Three bosons on a ring with a well

Three bosons (ħ = m = 1) move in the continuum on a ring of circumference 8, with −4 ≤ x ≤ 4, in the potential v(x) = −2χ[−0.25, 0.25], where χ is 1 on its interval and 0 elsewhere. They have the Gaussian repulsion w(r) = 0.5 exp(−4r²) along the chord r = (8/π)|sin(πΔx/8)|. E is the lowest level without flux. What does a flux Φ of half a quantum do?

Bounds, including those on one-particle levels, are rounded outwards (lower ones down, upper ones up). Tabulated gaps come from the printed numbers.

The lowest one-particle levels are:
Φ | orbital | free wavenumber | energy to first order in v | certified at least
0 | 1 | 0 | 0 − 0.125 | −0.381
0 | 2, 3 | ±(1/4)π | 0.308 − 0.125 ± 0.122 | 0.141, 0.304
0 | 4, 5 | ±(1/2)π | 1.234 − 0.125 ± 0.113 | 1.037, 1.220
0 | 6, 7 | ±(3/4)π | 2.776 − 0.125 ± 0.098 | 2.584, 2.746
½ | 1, 2 | ±(1/8)π | 0.077 − 0.125 ± 0.124 | −0.378, 0.076
Dropping w gives E ≥ −3 × 0.381 = −1.143.

A preliminary trial state gives E ≤ −0.72. Bazley's inequality w ≥ P[P(w + c)⁻¹P]⁻¹P − c holds for any projection P and shift c > 0. If P keeps the orbital products with energy under the cutoff −0.72 + 3c, all others stay at or above −0.72, and a finite matrix gives the bound. Projected singly, the pairs in the orbitals (1,1,1), even or odd under exchange, would trade means for harmonic means:
pair | number | ⟨w⟩ | 1/⟨1/(w + 0.05)⟩ − 0.05
(1,1) even | 3 | 0.167 | 0.048
First order is about −1.143 + 3 × 0.167 ≈ −0.642. The cutoff −0.57 keeps two states and gives −0.984. The best trial state's main configurations in the first eight orbitals have these uncertified weights.
orbitals | energy | in that matrix's lowest state | in the best trial state
(1,1,1) | −3 × 0.381 = −1.143 | 0.9882 | 0.8504
(1,1,2) | −2 × 0.381 + 0.141 = −0.621 | 0.0118 | 0.1373
(1,1,4) | −2 × 0.381 + 1.037 = 0.275 | left out | 0.0077
(1,3,3) | −0.381 + 2 × 0.304 = 0.227 | left out | 0.0019
(1,1,6) | −2 × 0.381 + 2.584 = 1.822 | left out | 0.0006
(1,3,5) | −0.381 + 0.304 + 1.220 = 1.143 | left out | 0.0004
(1,5,5) | −0.381 + 2 × 1.220 = 2.059 | left out | 0.0004
all others | – | under 0.0005 | 0.0013

Rayleigh–Ritz gives upper bounds, and gaps are relative to w's effect, 0.414.
c | cutoff | states | lower | upper | gap | time
0.05 | −0.57 | 2 | −0.99 | −0.70 | 70% | 30 ms
0.3 | 0.18 | 5 | −0.83 | −0.70 | 31% | 30 ms
0.7 | 1.38 | 17 | −0.772 | −0.720 | 13% | 30 ms
1.5 | 3.78 | 52 | −0.743 | −0.725 | 4.3% | 30 ms
3 | 8.28 | 139 | −0.7326 | −0.7278 | 1.2% | 40 ms
7 | 20.28 | 464 | −0.72941 | −0.72870 | 0.17% | 0.11 s
15 | 44.28 | 1366 | −0.72915 | −0.72879 | 0.087% | 0.96 s
So −0.72915 ≤ E ≤ −0.72879. Even without w, the enclosures of the orbital energies would leave a gap of 0.00044. The trial state has ⟨Σw⟩ ≈ 0.317 and largest natural occupations 2.977, 0.016, 0.006, 0.001.

The same method encloses the other state.
state | bound without w | main orbitals and weight | lower | upper | minus E
lowest level at Φ = ½ | −1.134 | (1,1,1), 94% | −0.68052 | −0.68013 | [0.04827, 0.04902]
The flux raises the ground state by between 0.04827 and 0.04902.

Other repulsions give:
w | ground state at Φ = 0 | at Φ = ½ | shift
0.05 exp(−4r²) | [−1.09158, −1.09113] | [−1.08087, −1.08042] | [0.01026, 0.01116]
0.125 exp(−4r²) | [−1.02081, −1.02035] | [−1.00665, −1.00617] | [0.01370, 0.01464]
0.25 exp(−4r²) | [−0.91175, −0.91122] | [−0.88959, −0.88904] | [0.02163, 0.02271]
0.75 exp(−4r²) | [−0.59265, −0.59179] | [−0.5052, −0.5040] | [0.08659, 0.08865]